Bose–Hubbard model on the star lattice at fixed chemical potential: moment bootstrap

Each site of the infinite star lattice (the 3.12.12 tiling, whose triangles are joined by link bonds) holds any number of bosons, n = b†b. A site has 2 triangle bonds and 1 link bond.
H = −Σ_triangle (b_i†b_j + h.c.) − ¼ Σ_link (b_i†b_j + h.c.) + 2 Σ n_i(n_i − 1) − (3/2) Σ n_i.
Bound e, the lowest energy per site over all particle numbers.

Bounds and proved ranges are rounded outwards (lower ends down, upper ends up). Gaps come from the rounded bounds.

For a first lower bound, dropping (b_i − b_j)†(b_i − b_j) ≥ 0 from every bond leaves 2n(n − 1) − (15/4)n on each site. For n = 0, 1, 2, … this convex function starts 0, −15/4, −7/2, 3/4, so e ≥ −15/4.

Trial states give the upper bounds −2.562 from a mean-field product with ⟨n⟩ = 1.23 and |⟨b⟩| = 1.01; −2.732 from a product of clusters of 3 sites.

The bootstrap works with the moments of a large periodic lattice's ground state, which stays a ground state when averaged over the space group, complex conjugation and the global phase. Let 1 be a neighbour of site 0 across a triangle bond and 2 be a neighbour across a link bond, and average over the choices. Then
e = −(3/2)⟨n⟩ + 2⟨b†²b²⟩ − 2⟨b₀†b₁⟩ − ¼⟨b₀†b₂⟩.
Minimizing this under constraints that the ground state obeys gives a lower bound. For any operators O, the matrix ⟨O†O′⟩ is positive (positivity), and ⟨[H, O]⟩ = 0 (stationarity). As no O can lower the energy, the matrix G(O, O′) = ½⟨O†[H, O′] + O′†[H, O]⟩ is positive too (stability). For example,
G(b, b) = (3/2)⟨n⟩ − 4⟨b†²b²⟩ + 2⟨b₀†b₁⟩ + ¼⟨b₀†b₂⟩
G(b†, b†) = −3/2 + (13/2)⟨n⟩ + 4⟨b†²b²⟩ − 2⟨b₀†b₁⟩ − ¼⟨b₀†b₂⟩
G(n, n) = 2⟨b₀†b₁⟩ + ¼⟨b₀†b₂⟩
G(b², b²) = −⟨b†²b²⟩ − 8⟨b†³b³⟩ + 4⟨b₀†²b₀b₁⟩ + ½⟨b₀†²b₀b₂⟩
G(b†b², b†b²) = −(5/2)⟨b†²b²⟩ − (21/2)⟨b†³b³⟩ − 4⟨b†⁴b⁴⟩ + 4⟨b₀†²b₀b₁⟩ + ½⟨b₀†²b₀b₂⟩ + 2⟨b₀†³b₀²b₁⟩ + ¼⟨b₀†³b₀²b₂⟩
G(b†², b†²) = 2 + 52⟨n⟩ + 49⟨b†²b²⟩ + 8⟨b†³b³⟩ − 8⟨b₀†b₁⟩ − ⟨b₀†b₂⟩ − 4⟨b₀†²b₀b₁⟩ − ½⟨b₀†²b₀b₂⟩
G(b, b†b²) = −(5/2)⟨b†²b²⟩ − 4⟨b†³b³⟩ + 2⟨b₀†²b₀b₁⟩ + ¼⟨b₀†²b₀b₂⟩

The first rung is positivity for the operators 1, b₀², b₀³, and b, b† and n on site 0 and its 3 neighbours. Later rungs add stationarity and stability, which grow with the moments in use, and these groups of operators with their adjoints (not counting any that the first rung has):
hops (6 operators): b_i†b_j, n_j on bonds at site 0
far (36 operators): b within four steps
two-step (14 operators): b_i†b_k for two-step paths that contain site 0, other than the hops
cubics (32 operators): b_i, n_i b_i, n_i b_j, b_i†b_j² on the hops' bonds
pairs (13 operators): b_i², b_i b_j there
quartics (19 operators): b_i†²b_i², b_i†²b_i b_j, n_i n_j there
integers: ⟨O†(n₀ − m)(n₀ − m − 1)O′⟩ is positive, for m = 0…3 and O of degree 2 or less
Each dual certificate is checked in interval arithmetic. Its residual is controlled by a priori bounds ⟨b†ᵏbᵏ⟩ ≤ 2.0, 1.9, 1.5, 1.6, … for k = 1, 2, …, which follow from G(bᵏ, bᵏ) ≥ 0.

Each row keeps the earlier constraints. Where there was a choice, the first column shows the gap that each candidate would leave, and the best was taken. Gaps to −2.732 are relative to the size of the best trial state's hopping energy, which is 2.39.
gap if added | added | moments | largest matrix | e ≥ | gap | seconds (other candidates excluded)
– | first rung | 9 | 5 | −4.133 | 59% | 0.02
– | stationarity and stability | 16 | 5 | −4.133 | 59% | 0.03
hops 11%, far 59%, two-step 18%, cubics 11%, pairs 59%, quartics 42%, integers 43% | hops | 60 | 11 | −2.983 | 11% | 0.05
far 11%, two-step 9.1%, cubics 6.3%, pairs 7.4%, quartics 5.2%, integers 11% | quartics | 141 | 30 | −2.856 | 5.2% | 0.1
far 5.2%, two-step 4.1%, cubics 4.6%, pairs 5.1%, integers 5.0% | two-step | 187 | 44 | −2.829 | 4.1% | 0.1
far 4.0%, cubics 3.7%, pairs 4.0%, integers 3.9% | cubics | 323 | 44 | −2.820 | 3.7% | 0.3
far 2.9%, pairs 3.7%, integers 3.6% | far | 771 | 44 | −2.801 | 2.9% | 1
pairs 2.9%, integers 2.8% | integers | 777 | 44 | −2.799 | 2.8% | 2
– | pairs | 777 | 44 | −2.798 | 2.8% | 2
The last rung has 129 stationarity equations. Its gap is 5.8% without stability, 4.3% without quartics, 3.8% without cubics, 3.5% without far, 3.4% without hops, 3.4% without two-step, 2.9% without stationarity, 2.9% without integers and still 2.8% without pairs.

Some optimal moments of the first and last rungs follow. They are uncertified, and quantities at an optimum use their unrounded values. Extremizing a moment on the last rung, with the energy held below the best trial state's, proves a range for it. A dash marks a first-rung moment that isn't in e.
moment | first rung | last rung | proved range
⟨n⟩ | 1.44 | 1.26 | 1.12 to 1.40
⟨b†²b²⟩ | 0.63 | 0.75 | 0.51 to 1.01
⟨b₀†b₁⟩ | 1.44 | 1.10 | 0.95 to 1.23
⟨b₀†b₂⟩ | 1.44 | 0.87 | 0.40 to 1.08
⟨n₀n₁⟩ | – | 1.42 | 1.10 to 1.76
⟨b†³b³⟩ | – | 0.16 | 0.06 to 0.26
At the last optimum, G(b, b†b²)² ≤ G(b, b) G(b†b², b†b²) reads 0.411² ≤ 1.30 × 1.25. The density is strictly between 1 and 2, which excludes a Mott insulator of integer filling. Maximizing e under the same constraints, with no trial state, gives e ≤ −1.995. In all, −2.798 ≤ e ≤ −2.732. Fitted to the last rung's moments, the operator A ≈ b₀ + 0.8n₀b₀ − 0.57 Σ_triangle b_j − 0.056 Σ_link b_j + 0.043n₀ Σ_triangle b_j − 0.023n₀ Σ_link b_j − 0.31 Σ_triangle n_j b_j − 0.039 Σ_link n_j b_j has ⟨A†A⟩ = 0.0017 before rounding, against 1.3 for its first term alone, so its square is a nearly tight constraint.

With stationarity, stability, hops, quartics and two-step added, at other chemical potentials:
coefficient of Σ n | e ≥ | trial state's e | ⟨n⟩
1/2 | −0.830 | −0.744 | 0.52 to 0.90
−1/2 | −1.697 | −1.610 | 0.77 to 1.17
−5/2 | −4.23 | −4.11 | 1.29 to 1.70
−7/2 | −5.90 | −5.76 | 1.55 to 1.96